Lower bounds from spin-reflection positivity for a C₁₁H₁₁ radical with one hexagon in the Pariser–Parr–Pople model

The molecule is C₁₁H₁₁, with the SMILES [CH2]C=Cc1ccc(C=C)cc1. Its 11 carbons, numbered in that order, have one π orbital each, and the 11 bonds are 1–2–…–9, 10–11, 4–11 and 7–10. The Hamiltonian is H = −t Σ hᵢⱼ + U Σ nᵢ↑nᵢ↓ + Σ Vᵢⱼ(nᵢ − 1)(nⱼ − 1), where hᵢⱼ = Σσ (c†ᵢσ cⱼσ + h.c.) hops along a bond. Here t = 2.4 eV and U = 11.13 eV. The geometry is idealized as flat, with bonds of 1.4 Å, regular rings, radial bonds from the rings and 120° angles in the chains; 1–2–3–4, 2–3–4–5 and 10–7–8–9 are trans. The last sum has each pair of atoms once. At r Å apart, Vᵢⱼ is the Mataga–Nishimoto form U/(1 + Ur/14.4) rounded to 0.01 eV, which at the shortest distances gives 5.35 eV at 1.40 Å, 3.87 eV at 2.425 Å and 3.52 eV at 2.80 Å.

E(M) is the lowest energy of this finite lattice model with 11 π electrons and Sᶻ = M, that is, with total spin at least M. We certify these energies and the spin gap.

Bounds are rounded outwards (lower ones down, upper ones up), unless marked ≈. Differences and percentages come from the printed numbers, and errors marked < are rounded up.

Atoms 1, 3, 5, 7, 9 and 11 form one sublattice, against five in the other, and we start from half the difference, M = 1/2. Exchange particles and holes for the down spins, with a sign on one sublattice. A state becomes a 462×462 matrix W, indexed by the occupations a of six up electrons and b of six down holes. H acts as L(W) = TW + WT + D∘W, where T is the spinless hopping, ∘ multiplies entries, and D(a, b) = ½Σᵢⱼ Vᵢⱼ(aᵢ − bᵢ)(aⱼ − bⱼ) with Vᵢᵢ = 11.13 eV. Moving one electron from atom 1 to 2 costs D = 11.13 − 5.35 = 5.78 eV. The matrix V has no eigenvalue below 4.53 eV, so the cross term −a·Vb is minus a Gram matrix.

Replacing a Hermitian W by |W| can't raise that term and changes no other, so some lowest state has W₀ ⪰ 0 (Lieb). If W ≻ 0 and L(W) ⪰ eW, then E(1/2) tr(W₀W) = tr(W₀L(W)) ≥ e tr(W₀W). This matrix form of Barta's bound needs only 462×462 factorizations for 213,444 amplitudes. The Hückel levels are ±5.332, ±4.157, ±2.976, ±2.400, ±1.743 and 0 eV. W = 1 has L(W) = 2T, so the lowest six give e ≈ 2×(−16.608) = −33.216 eV. The best determinant found gives −17.87918 eV and a converged Lanczos vector −20.14598 eV. Errors below are measured from the latter, as shares of the correlation energy between the two, 2.26680 eV.

The matrix exp(−βT) is a projected spin-density-wave state, and multiplying its entries by exp(−gD), a Jastrow factor, keeps it positive (β and g are in 1/eV). With tr W² = 1 and δ = 10⁻⁷ added to the diagonal, the largest e and the Rayleigh quotient bracket E(1/2) (a dash is below −100):

β | g = 0 | g = 0.02 | g = 0.05 | g = 0.07 | g = 0.1
0.15 | [−24.1, −14.4] | [−24.7, −13.5] | [−25.6, −12.1] | [−26.2, −11.2] | [−27.0, −9.8]
0.3 | [−69, −18.1] | [−27.6, −18.1] | [−22.2, −17.5] | [−22.8, −16.8] | [−23.8, −15.5]
0.4 | [–, −18.4] | [−59, −18.8] | [−21.7, −18.8] | [−21.7, −18.5] | [−22.6, −17.5]
0.7 | [–, −17.6] | [–, −18.7] | [−41, −19.61] | [−26.7, −19.81] | [−24.6, −19.54]
1.5 | [–, −16.8] | [–, −18.0] | [−74, −19.28] | [−58, −19.70] | [−44, −19.76]
3 | [–, −16.7] | [–, −17.9] | [–, −19.17] | [–, −19.61] | [–, −19.71]

The best lower bound here, at β = 0.4 and g = 0.07, errs by 69%, and the best upper bound, at β = 0.7 and g = 0.07, by 15%. Lanczos vectors grown from W = 1 needn't be positive, so δ is tuned for their lower bounds.

steps | least eigenvalue of W | δ | E(1/2) ≥ | error | E(1/2) ≤ | error
4 | −0.04 | 0.1 | −25.45 | 234% | −16.310 | 169%
8 | −0.01 | 0.1 | −23.02 | 127% | −19.651 | 22%
12 | −0.008 | 0.1 | −25.00 | 214% | −20.080 | 2.9%
16 | −8×10⁻⁴ | 0.01 | −24.47 | 191% | −20.1390 | 0.31%
24 | −10⁻⁴ | 0.001 | −21.16 | 45% | −20.14584 | 0.0062%
32 | −10⁻⁵ | 10⁻⁴ | −20.28 | 5.9% | −20.14598 | <0.0005%

After 96 Lanczos steps, W's eigenvalues begin 0.863, 0.248, 0.202, 0.182 and 0.133. With δ = 10⁻⁹ it proves −20.14600 ≤ E(1/2) ≤ −20.14598 eV, in 2.7 s. Other sectors go the same way.

M | size of W | free electrons | E(M) ≥ | E(M) ≤ | E(M) − E(M − 1)
1/2 | 462 | −33.216 | −20.1460 | −20.1459 | –
3/2 | 330 | −29.730 | −17.8921 | −17.8920 | [2.2538, 2.2540]
5/2 | 165 | −24.930 | −14.9394 | −14.9393 | [2.9526, 2.9528]
7/2 | 55 | −18.978 | −11.3115 | −11.3114 | [3.6278, 3.6280]
9/2 | 11 | −10.664 | −6.0965 | −6.0964 | [5.2149, 5.2151]
11/2 | 1 | 0.000 | 0.0000 | 0.0000 | [6.0964, 6.0965]

So the ground state is a doublet, and the lowest state of higher spin is 2.2538 to 2.2540 eV above it, against 3.486 eV for free electrons.